Gap of a frustration-free condensate with 5 modes

N bosons with annihilators a, b, c, d, e have the Hamiltonian H/N, where H = B₁†B₁ + 2B₂†B₂ + 3B₃†B₃ and
B₁ = ac − b²
B₂ = ae − bd
B₃ = be − cd
Bound the least nonzero level Δ as N → ∞.

All bounds are rounded outwards (lower ones down, upper ones up).

H is a sum of positive terms hᵢⱼ, one for each pair of particles. On monomials in the creation operators it acts by differentiation, and is an integer matrix. It conserves n(b) + 2n(c) − n(d) and n(b) + 2n(c) + n(e). Two particles: H = [[1,−2], [−1,2]] on ac,b²; H = [[2,−2], [−2,2]] on ae,bd; H = [[3,−3], [−3,3]] on be,cd; and H = 0 on any other pair. So a pair term has norm 6.

Upper bounds. A condensate φ on which every B vanishes has zero energy. Move one boson to an eigenvector of the weighted sum of ∇B∇Bᵀ/|φ|². That state is an eigenstate of H/N up to an error of order 1/√N, so each nonzero eigenvalue x is at least Δ. A search for condensates with low x gave these examples. By amplitudes a:b:c:d:e,
1:0:0:0:0 has [[0,0,0,0,0], [0,0,0,0,0], [0,0,1,0,0], [0,0,0,0,0], [0,0,0,0,2]], x³(x − 1)(x − 2) = 0, so Δ ≤ 1.
0:0:1:0:0 has [[1,0,0,0,0], [0,0,0,0,0], [0,0,0,0,0], [0,0,0,3,0], [0,0,0,0,0]], x³(x − 1)(x − 3) = 0, so Δ ≤ 1.
6:0:0:1:0 has [[0,0,0,0,0], [0,2,0,0,−12], [0,0,39,0,0], [0,0,0,0,0], [0,−12,0,0,72]]/37, x³(37x − 39)(x − 2) = 0, so Δ ≤ 39/37.
0:0:6:0:1 has [[38,0,0,0,0], [0,3,0,−18,0], [0,0,0,0,0], [0,−18,0,108,0], [0,0,0,0,0]]/37, x³(37x − 38)(x − 3) = 0, so Δ ≤ 38/37.
36:6:1:0:0 has [[1,−12,36,0,0], [−12,144,−432,0,0], [36,−432,1296,0,0], [0,0,0,75,−450], [0,0,0,−450,2700]]/1333, x³(1333x − 1441)(1333x − 2775) = 0, so Δ ≤ 1.082.
1:6:36:1:6 has [[684,−222,18,−36,6], [−222,127,−15,−318,53], [18,−15,2,54,−9], [−36,−318,54,1980,−330], [6,53,−9,−330,55]]/685, x³(93845x² − 390176x + 316970) = 0, so Δ ≤ 1.108.

Lower bounds. H² sums products of pair terms that coincide (≥ 0), share one particle (T) or are disjoint (R ≥ 0). If T + tR ≥ κH for n particles and some fixed t, averaging over the n-subsets of N particles gives T + tR(n − 3)/(N − 3) ≥ κH(N − 2)/(n − 2). For large N the left side is at most H², so Δ ≥ κ/(n − 2). For n = 3, κ is the least generalized eigenvalue away from the zero mode. On the classes of connected states on which H acts, leaving out repeated spectra:
a²c,ab²: H = [[2,−2], [−2,2]], T = [[2,−2], [−2,2]], κ = 1
a²e,abd: H = [[4,−2], [−4,2]], T = [[8,−4], [−8,4]], κ = 2
abc,b³: H = [[1,−6], [−1,6]], T = [[4,−24], [−4,24]], κ = 4
abe,acd,b²d: H = [[5,−3,−4], [−3,4,−2], [−2,−1,6]], T = [[16,−5,−22], [−5,6,−2], [−11,−1,24]], 11κ² − 64κ + 71 = 0, κ = (32 − 9√3)/11
ace,b²e,bcd: H = [[3,−2,−2], [−1,8,−3], [−2,−6,5]], T = [[4,−4,−2], [−2,42,−19], [−2,−38,21]], 11κ² − 75κ + 80 = 0, κ = (75 − √2105)/22
ae²,bde,cd²: H = [[4,−2,0], [−4,5,−6], [0,−3,6]], T = [[8,−10,12], [−20,25,−30], [12,−15,18]], κ(κ − 5) = 0, κ = 0
bce,c²d: H = [[3,−6], [−3,6]], T = [[9,−18], [−9,18]], κ = 3
That proves nothing.
For n = 4, t = 1, κ is the least generalized eigenvalue away from the zero mode. On the worst classes of connected states on which H acts, leaving out repeated spectra:
a³c,a²b²: H = [[3,−2], [−3,2]], T + R = [[6,−4], [−6,4]], κ = 2
a³e,a²bd: H = [[6,−2], [−6,2]], T + R = [[24,−8], [−24,8]], κ = 4
a²be,a²cd,ab²d: H = [[7,−3,−4], [−3,5,−2], [−4,−2,6]], T + R = [[40,−10,−30], [−10,14,−4], [−30,−4,34]], 13κ² − 119κ + 230 = 0, κ = 2.773
a²c²,ab²c,b⁴: H = [[4,−2,0], [−4,3,−12], [0,−1,12]], T + R = [[12,−8,24], [−16,20,−144], [4,−12,120]], κ² − 13κ + 28 = 0, κ = (13 − √57)/2
a²ce,ab²e,abcd,b³d: H = [[6,−2,−2,0], [−2,10,−3,−6], [−4,−6,6,−6], [0,−2,−1,12]], T + R = [[26,−14,−10,24], [−14,84,−20,−90], [−20,−40,39,−54], [8,−30,−9,120]], 25κ³ − 539κ² + 3565κ − 7183 = 0, κ = 3.890
a²e²,abde,acd²,b²d²: H = [[8,−2,0,0], [−8,7,−6,−8], [0,−3,7,−2], [0,−2,−1,10]], T + R = [[48,−22,12,16], [−88,65,−40,−92], [24,−20,30,−4], [16,−23,−2,80]], 17κ³ − 315κ² + 1706κ − 2580 = 0, κ = 2.541
abe²,acde,b²de,bcd²: H = [[10,−3,−4,0], [−6,6,−2,−4], [−4,−1,12,−6], [0,−2,−6,10]], T + R = [[82,−26,−66,36], [−52,35,18,−36], [−66,9,140,−92], [36,−18,−92,92]], 85κ³ − 1983κ² + 13285κ − 27138 = 0, κ = 4.221
ac²e,b²ce,bc²d: H = [[4,−2,−2], [−2,8,−6], [−2,−6,8]], T + R = [[10,−6,−4], [−6,62,−56], [−4,−56,60]], 7κ² − 76κ + 146 = 0, κ = (38 − √422)/7
ace²,b²e²,bcde,c²d²: H = [[5,−2,−2,0], [−1,14,−3,0], [−4,−12,8,−12], [0,0,−3,12]], T + R = [[16,−8,−12,24], [−4,156,−46,36], [−24,−184,100,−168], [12,36,−42,108]], 17κ³ − 400κ² + 2584κ − 4032 = 0, κ = 2.298
ade²,bd²e,cd³: H = [[4,−4,0], [−4,7,−9], [0,−3,9]], T + R = [[16,−28,36], [−28,58,−90], [12,−30,54]], κ² − 10κ + 12 = 0, κ = 5 − √13
So Δ ≥ 0.697.

Lower bounds on Δ as n grows. Knabe's version uses only the n-particle gap ε and the pair term's norm, and the other columns are κ/(n − 2):
n | largest matrix | gap ε of H ≥ | Knabe (ε − 6)/(n − 2) | t = 0 | t = 1 | t = 100 | seconds
3 | 3 | 4 | none | none | none | none | 0.03
4 | 4 | 5 | none | 0.697 | 0.697 | 0.697 | 0.2
5 | 6 | 6 | none | 0.792 | 0.792 | 0.792 | 0.2
7 | 9 | 8 | 2/5 | 0.947 | 0.947 | 0.947 | 0.5
10 | 16 | 11 | 5/8 | 1 | 1 | 1 | 1
15 | 31 | 16 | 10/13 | 1 | 1 | 1 | 3

So Δ = 1 exactly. A worst state (uncertified) at n = 15, t = 100 has mean composition 92:2:6:≈0:≈0%, against 100:0:0:0:0% for the nearest tied best condensate above.